An exciton moving across a magnetic field

An electron and a hole with mass ratio m_h/m_e = 4 have pseudomomentum K = 0.25 across a field B = 0.5, which puts their guiding centres K/B = 0.5 apart. In units with reduced mass and Coulomb coupling 1, their relative motion has H = ½(p + A)² + 0.02(x − 0.5)² + 0.02y² − 1/r, with A = (−0.15y, 0.15x, 0). Enclose E, the lowest level with even parity under z → −z, in the 3D continuum.

Bounds, including intermediate ones, are rounded outwards (lower ones down, upper ones up). Gaps and percentages come from the printed numbers.

Expanded, H = H₀ − 1/r with H₀ = ½p² + 0.03125ρ² − 0.02x + 0.15L_z + 0.005, where ρ² = x² + y². Its normal modes have Ω⁴ − 0.17Ω² + 0.0016 = 0, or Ω = 0.1 and 0.4, and motion along z is free. So its spectrum in the sector starts at E₀ = 0.25.

By the diamagnetic inequality, 0.48(p + A)² − 1/r ≥ −0.5/0.96. The rest of H is at least 0.0404, so E ≥ −0.4805. Giving 0.3p² to the attraction puts its level n = 1 at −0.5/0.6. Then H₀ − 0.3p² has Ω⁴ − 0.095Ω² + 6.250e-6 = 0, or Ω = 0.008114 and 0.3081; and a classical minimum of −0.027, so it's at least 0.1311. Together, E ≥ −0.7023. From above, the trial function e^(−λr) with nℓ, m = 1s, 0 has ⟨H⟩ = 0.5λ² − λ + 0.005 + 0.0625/λ², and λ = 1.1 gives E ≤ −0.4383.

To prove E ≥ ε, show that H − ε has no negative eigenvalue. For a share t of the kinetic energy, write H − ε = [t(p² + λ²)/2 − 1/r] + W. The bracket is diagonal in the Sturmians, which are Coulomb functions with the common exponent λ and ⟨1/r⟩ = 1. Its entries are tλn − 1, with n = radial nodes + ℓ + 1, so only the first few are negative. If W ≥ 0, then W ≥ WP(PWP)⁻¹PW for any projector P (Aronszajn), and with P on a few Sturmians that leaves a finite matrix. For one function φ, with w = ⟨s, Wφ⟩ on each Sturmian s, the determinant changes sign, so that one negative eigenvalue is lifted, if ⟨φ, Wφ⟩ + Σw²/(tλn − 1) < 0. Sturmians left out of a table have w = 0.

Take t = 0.63, λ = 1.2 and ε = −0.452. Then H₀ − 0.315p² has Ω⁴ − 0.09125Ω² + 3.9063e-7 = 0, or Ω = 0.0020691 and 0.30207; and a classical minimum of −0.1134, so it's at least 0.038669. That is at least ε + tλ²/2 = 0.0016, so W ≥ 0. For the single Sturmian φ with nℓ, m = 1s, 0, which L_z annihilates,
  Wφ = [0.444/r − 0.263 + 0.03125ρ² − 0.02x]φ.
The table has each operator's element between s and φ at λ = 1. By scaling, w is their sum with the weights −0.263/1.2 ≈ −0.219167, 0.03125/1.2³ ≈ 0.0180845 and −0.02/1.2² ≈ −0.0138889, plus 0.444 for s = φ.
s (nℓ, m) | overlap | ρ² | x | w | tλn − 1 | w²/(tλn − 1)
1s, 0 | 1 | 2 | 0 | 0.26100 | −0.244 | −0.27918
2s, 0 | −√2/2 | −3√2 | 0 | 0.078248 | 0.512 | 0.011958
2p, 1 | 0 | 0 | −1 | 0.013889 | 0.512 | 3.77e-4
2p, −1 | 0 | 0 | 1 | −0.013889 | 0.512 | 3.77e-4
3s, 0 | 0 | 2√3 | 0 | 0.062647 | 1.268 | 0.0030951
3p, 1 | 0 | 0 | 1/2 | −0.0069445 | 1.268 | 3.80e-5
3p, −1 | 0 | 0 | −1/2 | 0.0069445 | 1.268 | 3.80e-5
3d, 0 | 0 | −√6 | 0 | −0.044298 | 1.268 | 0.00155
4s, 0 | 0 | −1 | 0 | −0.018085 | 2.024 | 1.62e-4
4d, 0 | 0 | 1 | 0 | 0.018085 | 2.024 | 1.62e-4
The last column and ⟨φ, Wφ⟩ = 0.26100 add up to −4.2e-4 < 0. That lifts the bracket's only negative entry, so E ≥ −0.452.

A mixture φ = Σ c·s does better, at t = 0.53, λ = 1.5 and ε = −0.445. Then H₀ − 0.265p² has Ω⁴ − 0.10375Ω² + 4.7266e-5 = 0, or Ω = 0.021391 and 0.32139; and a classical minimum of −0.0086727, so it's at least 0.16271. That covers ε + tλ²/2 = 0.15125. With ⟨X⟩ for ⟨s, Xφ⟩ at λ = 1.5,
  w = ⟨s, Wφ⟩ = 0.705·n·c − 0.675⟨1⟩ + 0.03125⟨ρ²⟩ − 0.02⟨x⟩, as L_z annihilates φ.
s (nℓ, m) | c | ⟨1⟩ | ⟨ρ²⟩ | ⟨x⟩ | w | tλn − 1 | w²/(tλn − 1)
1s, 0 | 5 | 3.8047 | 4.2200 | 0 | 1.0887 | −0.205 | −5.7818
2s, 0 | −1 | −3.69036 | −10.4335 | 0 | 0.75495 | 0.59 | 0.96602
2p, 1 | 0 | 0 | 0 | −3.1650 | 0.063300 | 0.59 | 0.00679
2p, −1 | 0 | 0 | 0 | 3.1650 | −0.063300 | 0.59 | 0.00679
3s, 0 | 0 | 0.816497 | 10.9382 | 0 | −0.20932 | 1.385 | 0.0316
3p, 1 | 0 | 0 | 0 | 2.3682 | −0.047364 | 1.385 | 0.00162
3p, −1 | 0 | 0 | 0 | −2.3682 | 0.047364 | 1.385 | 0.00162
3d, 0 | 0 | 0 | −6.1949 | 0 | −0.19359 | 1.385 | 0.0271
4s, 0 | 0 | 0 | −5.2527 | 0 | −0.16415 | 2.18 | 0.0124
4p, 1 | 0 | 0 | 0 | −0.49690 | 0.0099380 | 2.18 | 4.53e-5
4p, −1 | 0 | 0 | 0 | 0.49690 | −0.0099380 | 2.18 | 4.53e-5
4d, 0 | 0 | 0 | 3.9956 | 0 | 0.12486 | 2.18 | 0.00715
5s, 0 | 0 | 0 | 0.93697 | 0 | 0.029280 | 2.975 | 2.88e-4
5d, 0 | 0 | 0 | −0.78393 | 0 | −0.024498 | 2.975 | 2.02e-4
Here Σ cw = 4.689 and the last column sums to −4.720. Their total is negative, so E ≥ −0.445.

Now P takes all Sturmians with n ≤ N. The upper bound is Rayleigh–Ritz's in the same shells, with its own λ, and both are checked in interval arithmetic.
N | functions | λ | t | lower | upper | gap/binding | seconds, given λ
1 | 1 | 1.1 | 0.63 | −0.4505 | −0.4383 | 0.018 | 0.01
2 | 4 | 1.4 | 0.59 | −0.44356 | −0.4409 | 0.0038 | 0.02
3 | 10 | 1.2 | 0.63 | −0.44291 | −0.44249 | 6.1e-4 | 0.02
5 | 35 | 1.2 | 0.63 | −0.4427222 | −0.4427106 | 1.7e-5 | 0.02
7 | 84 | 1.5 | 0.53 | −0.44271534 | −0.44271458 | 1.1e-6 | 0.04
10 | 220 | 1.5 | 0.53 | −0.4427149006 | −0.4427148958 | 6.9e-9 | 0.2
The binding energy obeys 0.6927148958 ≤ E₀ − E ≤ 0.6927149006, and relative gaps use its lower end. The earlier lower bounds fall short of the best upper one by 5.5% (diamagnetic inequality), 37% (shared kinetic energy), 1.3% (one-function projection) and 0.33% (mixture).

Perturbation theory from −1/2 adds 0.0675 at first order, and −0.013997 (ℓ = 0), −0.0009 (ℓ = 1) and −5/1536 (ℓ = 2) at second order. Its total, −0.45065, is below the best lower bound by 1.1% of the binding energy.

Keeping only the lowest angular momenta, at N = 5 and the same λ, with t searched afresh:
max ℓ | its weight in ψ at N = 10 (uncertified) | lower | upper
0 | 0.9975 | −0.4441 | −0.4409
1 | 9.2e-4 | −0.44353 | −0.4414
2 | 0.0015 | −0.442735 | −0.442691
3 | 7.1e-6 | −0.442731 | −0.442697

The best Ritz function's moments (uncertified), with the first trial's in brackets, are ⟨1/r⟩ ≈ 1.08 (1.10), ⟨x²⟩ ≈ 0.751 (0.826), ⟨y²⟩ ≈ 0.747 (0.826), ⟨z²⟩ ≈ 0.876 (0.826), ⟨x⟩ ≈ 0.0505 (0) and ⟨L_z⟩ ≈ −4.36e-4 (0).

Other levels, bounded the same way:
sector | level | lower | upper | level − E ≥ | ≤
odd in z | 1 | 0.02744 | 0.02746 | 0.47015 | 0.47018

The sector's lowest level of H + gx is concave in g, and its slope is the mean ⟨x⟩. So the chords between lower bounds at ±g and E ≤ −0.4427148958 enclose that mean.
g | lower at g | lower at −g | mean ≥ | ≤
0.006 | −0.4424574507 | −0.4430639710 | 0.042 | 0.059
0.0006 | −0.4426850424 | −0.4427456748 | 0.0497 | 0.0513
0.00006 | −0.4427118735 | −0.4427179367 | 0.05037 | 0.05069
The exciton's velocity is dE/dK = 0.08·(0.5 − ⟨x⟩), so 0.035944 ≤ dE/dK ≤ 0.035971, against 0.04 without the field.